Ground-state bootstrap of a pair of quartic oscillators

On the whole of ℝ², with ħ = 1, H = ½(p_x² + p_y²) + V and
  V = 0.5(x² + y²) + (x⁴ + y⁴) + (x² − y²)².
Bound the ground energy E₀ on both sides.

Bounds, including derived ones, are rounded outwards (lower ones down, upper ones up). Widths, growth factors and percentages come from the printed numbers, and keep two significant digits.

Expanded, V = 2x⁴ − 2x²y² + 2y⁴ + 0.5x² + 0.5y². The ground state is invariant under y → −y, x → −x and (x, y) → (y, x). The partial derivatives of V are
  V_x = 8x³ − 4xy² + x
  V_y = −4x²y + 8y³ + y
Stationarity, ⟨[H, O]⟩ = 0, gives
  O = xp_x: ⟨p_x²⟩ = 8⟨x⁴⟩ − 4⟨x²y²⟩ + ⟨x²⟩
So E₀ = ⟨ε⟩, with ε = 6x⁴ − 6x²y² + 6y⁴ + x² + y².

Every state has ⟨O†O⟩ ≥ 0, and the ground state also has ⟨O†[H, O]⟩ ≥ 0, as O cannot lower its energy. For O = ∂_x + W, with a polynomial W, these are ⟨P⟩ ≥ 0 and ⟨N⟩ ≥ 0, where
  P = xV_x + W² − W_x, N = ½V_xx − 2WV_x + 0.5|∇W|², and likewise in the other variables.

From below:
  O = ∂_x + 1.5x: P₁ = 8x⁴ − 4x²y² + 3.25x² − 1.5
  O = ∂_y + 1.5y: P₂ = −4x²y² + 8y⁴ + 3.25y² − 1.5
  ε − 0.5P₁ − 0.5P₂ = 2x⁴ − 2x²y² + 2y⁴ − 0.625x² − 0.625y² + 1.5
This equals 1.28 + vᵀGv, where the positive pivots of G's Gaussian elimination show that it is a sum of squares:
  v = (y², x², 1), G = [2, −1, −0.3125; −1, 2, −0.3125; −0.3125, −0.3125, 0.22], pivots ≈ 2.0, 1.5, 0.025
Hence E₀ ≥ 1.28.

From above:
  O = ∂_x + 3.4x: N₃ = −54.4x⁴ + 27.2x²y² + 5.2x² − 2y² + 6.28
  O = ∂_y + 3.4y: N₄ = 27.2x²y² − 54.4y⁴ − 2x² + 5.2y² + 6.28
  −ε − 0.16N₃ − 0.16N₄ = 2.704x⁴ − 2.704x²y² + 2.704y⁴ − 1.512x² − 1.512y² − 2.0096
This equals −2.9 + vᵀGv:
  v = (y², x², 1), G = [2.704, −1.352, −0.756; −1.352, 2.704, −0.756; −0.756, −0.756, 0.8904], pivots ≈ 2.7, 2.0, 0.045
Hence E₀ ≤ 2.9.

Give weight 1 to x and y and weight 2 to each momentum. Both conditions, for all O up to a total weight, and stationarity, for products of two such O, form a semidefinite program in the moments. Its least and greatest ⟨H⟩ bound E₀, and its duals are checked exactly. The width between the bounds is relative to the zero-point energy, E₀ − min V ≈ 1.80.

constraints | free moments | lower | upper | width | seconds
⟨V⟩ with position moments only | 3 | 0 | none | — | 0.02
weight 2, without ⟨O†[H, O]⟩ ≥ 0 | 3 | 1.30 | none | — | 0.02
weight 2 (8 operators) | 3 | 1.30 | 2.86 | 0.87 | 0.05
weight 3 (16 operators) | 6 | 1.7984 | 1.863 | 0.036 | 0.09
weight 4 (30 operators) | 10 | 1.803870 | 1.8051 | 6.8×10⁻⁴ | 0.1
weight 5 (50 operators) | 15 | 1.80393543 | 1.8039383 | 1.6×10⁻⁶ | 0.2
weight 6 (80 operators) | 21 | 1.80393571 | 1.80393573 | 1.1×10⁻⁸ | 0.5

Trial states give E₀ ≤ 1.8072 (Hartree product) and E₀ ≤ 1.80393572 (44 oscillator states a variable). The bootstrap's upper bound passes the first at weight 4.

With constraints left out at weight 4, each bound's distance from the opposite end of the best interval, [1.80393571, 1.80393572], grows by the factor in brackets:

restriction | lower | upper
momenta appear in no product | 1.791 (×200) | 2.86 (×910)
no product of two momenta | 1.80363 (×4.7) | 1.8054 (×1.3)
no O above weight 2 mixes variables | 1.7999 (×61) | 1.822 (×16)
⟨O†[H, O]⟩ ≥ 0 only to weight 3, stationarity kept | 1.7984 (×84) | 1.863 (×51)
⟨O†O⟩ only to weight 3 | 1.7989 (×77) | 1.825 (×18)

The same constraints bound other means. The further columns are uncertified.

mean of | certified at weight 4 | a loose optimum at weight 2, without ⟨O†[H, O]⟩ ≥ 0 | Hartree product state
x² | [0.22684, 0.22763] | 0.3286 | 0.23
x²y² | [0.05484, 0.05531] | 0.11 | 0.051
x⁴ | [0.13994, 0.14012] | 0.1080 | 0.14
p_x² | [1.12670, 1.12770] | 0.76 | 1.13

The loose optimum has ⟨x⁴⟩/⟨x²⟩² = 1.00, as if |x| took a single value, while the true ratio is in [2.700, 2.724]. A Gaussian with variances 0.22 and 0.22 gives E₀ ≤ 1.8404, above the best upper bound by 2.0% of the zero-point energy. The harmonic approximation min V + ½Σω, with min V ≈ 0 and ω ≈ 1, 1, gives 1, which is provably too low.